Ground state of 3 logarithmic charges on the real line beside 1 fixed charge

3 classical unit charges move on the real line, with the pair energy −ln|x − x′|. Each also has the energy U(x) = x²/2 − 2x − (3/2) ln|x|, from a displaced harmonic trap and a charge 3/2 fixed at 0. Find the lowest energy E₀, and how many charges lie on each side of 0.

Bounds, including the cost of any other n, are rounded outwards (lower ones down, upper ones up). Gaps come from the printed bounds.

With the order fixed, and the number n of charges left of 0, every term is convex, so the energy lies above its tangent plane and a stationary point is that sector's minimum. Following Stieltjes, let y = Π(x − x_i). The force on x_i from the other mobile charges is y″/(2y′), and must equal U′ = x − 2 − (3/2)/x. So xy″ + (−2x² + 4x + 3)y′ vanishes at all 3 zeros of y, and is a multiple of y. The leading power fixes the factor as −6x + λ, with λ still free.

Moving −6xy to the left leaves a tridiagonal eigenvalue problem for λ:
1 ↦ 6x
x ↦ 4x² + 4x + 3
x² ↦ 2x³ + 8x² + 8x
x³ ↦ 12x³ + 15x²
The leading minors of λ minus this matrix, by the three-term recursion, are
λ
λ² − 4λ − 18
λ³ − 12λ² − 18λ + 144
λ⁴ − 24λ³ + 96λ² + 480λ − 1188

The last has 4 real roots. Each gives a y with a different n, as isolating its zeros in interval arithmetic shows, so every sector is covered. Σx and E use the unrounded zeros.
λ | Σx | zeros | n | E, at least
−3.865 | 7.933 | 1.562, 2.624, 3.747 | 0 | −9.238594
2.033 | 4.984 | −0.706, 2.219, 3.471 | 1 | −6.5006
8.962 | 1.519 | −1.093, −0.416, 3.028 | 2 | −0.5121
16.871 | −2.435 | −1.416, −0.739, −0.281 | 3 | 9.0674
Each sector attains its E, so −9.238594 ≤ E₀ ≤ −9.238593, with n = 0. Any other n costs at least 2.7 more. For n = 0, y ≈ x³ − 7.933x² + 19.78x − 15.35.

Cluster bounds, for comparison. Averaging over all subsets of m charges, E is 6/(m(m − 1)) times the mean energy of a subset in the weaker field tU, with t = (m − 1)/2. The same equation gives a subset's minimum. The last column is the gap per pair, relative to the unit coupling.
m | t | best positions | minimum | factor | lower bound | gap
2 | 1/2 | 1.745, 3.539 | −3.34151 | 3 | −10.025 | 26%